Charge transfer with three strictly correlated electrons on 8 sites of a triangular lattice

A finite lattice model has three electrons, at most one per site. Along two unit vectors at 60°, the sites are A (1,0), B (2,0), C (3,0), D (1,1), E (2,1), F (3,1), G (0,2), H (1,2):

  A B C
   D E F
  G H

The Coulomb pair energy 60/r is rounded to w = 60, 35, 30, 23 at squared distances r² = 1, 3, 4, 7. For 0 ≤ x ≤ 0.5 the mean occupations are ρ = A x, B 0.6 − x, C 0.4, D 0.5 − x, E 1 − x, F 0.1 + x, G x, H 0.4. A plan is a mixture of configurations (lists of occupied sites) with these means, and V(x) is the least mean repulsion of any plan.

The pair energies are
   B  C  D  E  F  G  H
A 60 30 60 35 23 35 30
B    60 60 60 35 30 35
C       35 60 60 23 30
D          60 30 60 60
E             60 35 60
F                23 35
G                   60

Lower bounds. For a potential u on the sites, let c be the least of repulsion minus summed u over the 56 configurations. Averaging over a plan gives V(x) ≥ c + Σ u_i ρ_i(x), a line of slope u_A + u_F + u_G − u_B − u_D − u_E. Each u below is optimal at the stated x, and a configuration that attains c is in brackets.
1. At x = 0, u = (25, 62, 37, 55, 85, 30, 0, 30) has c = 125 − 147 = −22 (ACE) and Σuρ = 179.5 − 147x, so V ≥ 157.5 − 147x.
2. At x = 0.5, u = (2, 19, 15, 34, 47, 13, 0, 17) has c = 90 − 34 = 56 (ACH) and Σuρ = 89.5 − 85x, so V ≥ 145.5 − 85x.
3. Lines 1 and 2 cross at x ≈ 0.19, where u = (7, 37, 30, 37, 73, 23, 0, 30) has c = 125 − 110 = 15 (ACE) and Σuρ = 140 − 117x, so V ≥ 155 − 117x.
4. Lines 1 and 3 cross at x ≈ 0.08, where u = (20, 57, 37, 50, 80, 30, 0, 30) has c = 125 − 137 = −12 (ACE) and Σuρ = 169 − 137x, so V ≥ 157 − 137x.
5. Lines 2 and 3 cross at x ≈ 0.30, where u = (5, 25, 18, 37, 53, 13, 0, 20) has c = 90 − 43 = 47 (ACH) and Σuρ = 103 − 97x, so V ≥ 150 − 97x.
6. Lines 2 and 5 cross at x ≈ 0.38, where u = (2, 19, 15, 34, 50, 13, 0, 20) has c = 90 − 37 = 53 (ACH) and Σuρ = 93.7 − 88x, so V ≥ 146.7 − 88x.

Upper bounds. At both ends, and wherever the highest line changes, a plan attains it:
x = 0: 0.4 BEH + 0.4 CDE + 0.1 BDE + 0.1 BEF costs 0.4·155 + 0.4·155 + 0.1·180 + 0.1·155 = 157.5.
Lines 1 and 4, x = 0.5/10 = 0.05: 0.4 BEH + 0.4 CDE + 0.05 AEF + 0.05 BDF + 0.05 BEF + 0.05 BEG costs 0.4·155 + 0.4·155 + 0.05·118 + 0.05·125 + 0.05·155 + 0.05·125 = 150.15.
Lines 4 and 3, x = 2/20 = 0.1: 0.4 CDE + 0.3 BEH + 0.1 AEF + 0.1 BEG + 0.1 BFH costs 0.4·155 + 0.3·155 + 0.1·118 + 0.1·125 + 0.1·105 = 143.3.
Lines 3 and 5, x = 5/20 = 0.25: 0.25 BFH + 0.25 CDE + 0.15 AEH + 0.15 CEG + 0.1 AEF + 0.1 BEG costs 0.25·105 + 0.25·155 + 0.15·125 + 0.15·118 + 0.1·118 + 0.1·125 = 125.75.
Lines 5 and 6, x = 3.3/9 = 11/30: 4/15 CEG + 7/30 BFH + 2/15 ACH + 2/15 DEF + 0.1 AEF + 0.1 AEG + 1/30 AEH costs (4/15)·118 + (7/30)·105 + (2/15)·90 + (2/15)·150 + 0.1·118 + 0.1·105 + (1/30)·125 = 3433/30.
Lines 6 and 2, x = 1.2/3 = 0.4: 0.3 CEG + 0.2 BFH + 0.1 ACH + 0.1 AEF + 0.1 AEG + 0.1 AFH + 0.1 DEF costs 0.3·118 + 0.2·105 + 0.1·90 + 0.1·118 + 0.1·105 + 0.1·88 + 0.1·150 = 111.5.
x = 0.5: 0.4 AFH + 0.4 CEG + 0.1 AEF + 0.1 BFG costs 0.4·88 + 0.4·118 + 0.1·118 + 0.1·88 = 103.
Mixing neighbouring plans attains it in between, so V is exact throughout. Its greatest sag below its end-to-end chord is 4.5, and relative to that the largest gap was 73% with 2 lines, 21% with 3 or 4 and 1.7% with 5.

At a kink two potentials are optimal, so their difference stops a combination of counts n from fluctuating:
x | slope | in every optimal plan
0.05 | −147 → −137 | n(CFGH) = 1
0.1 | −137 → −117 | 7n(GH) − 6n(AD) − 13n(B) = −6, and also n(ABD) = 1
0.25 | −117 → −97 | 6n(DG) + 5n(A) + n(FH) − 4n(E) = 2
11/30 | −97 → −88 | n(FGH) − n(B) = 1
0.4 | −88 → −85 | n(EH) = 1
For any bias b between −137 and −117, V(x) − bx is least at x = 0.1.